Two electrons in an oblate quantum dot

Two electrons in a trap with frequencies 1, 1 and 1.8 have the relative Hamiltonian H = p² + ¼[x² + y² + 3.24z²] + λ/r on ℝ³, in oscillator units, with λ = 14. E₁ ≤ E₂ ≤ … are its singlet levels that are odd in z, with angular momentum 1 about that axis.

Bounds, including ρ, are rounded outwards (lower ones down, upper ones up). Gaps come from the printed numbers.

At λ = 0, the levels 1.8(i + ½) + (j + 1), with i odd and j = 1, 3, …, begin with 4.7 at (1, 1), 6.7 at (1, 3), 8.3 at (3, 1), 8.7 at (1, 5), 10.3 at (3, 3), 10.7 at (1, 7), 11.9 at (5, 1), 12.3 at (3, 5), 12.7 at (1, 9) and 13.9 at (5, 3). The tangent 14/r ≥ 21/3.28 − 7r²/3.28³ takes 0.7935 off each squared trap frequency, leaving modes 1.5641 and 0.4544. So E₁ ≥ 9.657 from 6.4024 + 1.5 × 1.5641 + 2 × 0.4544 and E₂ ≥ 10.566 from 6.4024 + 1.5 × 1.5641 + 4 × 0.4544.

Trial functions are rᵏ Y(l, m = 1) exp(−0.325r²), with θ the angle from the z axis and |l| ≤ k ≤ D. H sends rᵏ to [l(l + 1) − k(k + 1)]rᵏ⁻² + λrᵏ⁻¹ + (1.3k + 1.95)rᵏ + (−0.1725 + 0.56 cos²θ)rᵏ⁺², and between l = 2, 4 and 6, cos²θ has diagonal 3/7, 37/77, 27/55 and couplings √(8/147) and √(280/4719).

Levels rise with λ, and if Eₙ₊₁ ≥ ρ, a state with mean η < ρ and variance σ² proves Eₙ ≥ η − σ²/(ρ − η). So start from E₁₀ ≥ 13.9, and raise λ while the Ritz value of E₉ (D = 28) stays under that.
λ | Ritz values just below η | η − σ²/(ρ − η) | from here on
3.5 | 11.49, 11.86, 13.14, 13.39 | 13.7859 − (1.3×10⁻⁸)/(13.9 − 13.7859) | E₉ ≥ 13.785
4.5 | 10.31, 11.81, 12.19, 13.47 | 13.7029 − (4.5×10⁻¹⁰)/(13.785 − 13.7029) | E₈ ≥ 13.702
5 | 10.20, 10.48, 11.97, 12.35 | 13.6366 − (5.8×10⁻¹¹)/(13.702 − 13.6366) | E₇ ≥ 13.636
8.75 | 9.96, 11.47, 11.77, 13.13 | 13.5609 − (1.3×10⁻⁹)/(13.636 − 13.5609) | E₆ ≥ 13.56
10 | 8.76, 10.39, 11.88, 12.19 | 13.5059 − (1.7×10⁻¹⁰)/(13.56 − 13.5059) | E₅ ≥ 13.505
13.75 | 10.03, 11.61, 13.04 | 13.3965 − (1.0×10⁻¹⁰)/(13.505 − 13.3965) | E₄ ≥ 13.396

At λ = 14, take ρ = 13.396. On the lowest three Ritz vectors, each negative eigenvalue μ of H − ρ against (H − ρ)² gives one of Lehmann's lower bounds ρ + 1/μ, from E₃ down. E₁'s gap is relative to its Coulomb shift 5.41.
D | functions | E₃ | E₂ | E₁ | σ² for E₁ | gap | time
4 | 4 | [10.39, 14.08] | [−6.63, 13.23] | ≤ 10.415 | 0.92 | – | 8 ms
6 | 9 | [11.28, 13.42] | [10.03, 12.10] | ≤ 10.158 | 0.24 | – | 9 ms
8 | 16 | [11.86, 13.22] | [11.12, 11.78] | [10.094, 10.113] | 0.040 | 0.35% | 10 ms
12 | 36 | [12.99, 13.13] | [11.6866, 11.6939] | [10.10701, 10.10714] | 0.00036 | 0.0024% | 20 ms
16 | 64 | [13.1184, 13.1205] | [11.692703, 11.692752] | [10.10710154, 10.10710196] | 1.3×10⁻⁶ | 7.8×10⁻⁶% | 40 ms
24 | 144 | [13.120434308, 13.120434354] | [11.692746313, 11.692746315] | [10.107101878, 10.107101879] | 5.8×10⁻¹² | 1.8×10⁻⁸% | 0.10 s
For E₁ alone, ρ = 10.566 would have served too. E₁'s trial state has weights 0.6844, 0.2686, 0.0425, 0.0042, 0.0003 in l = 2, 4, 6, 8, 10, and under 0.0001 in each other l.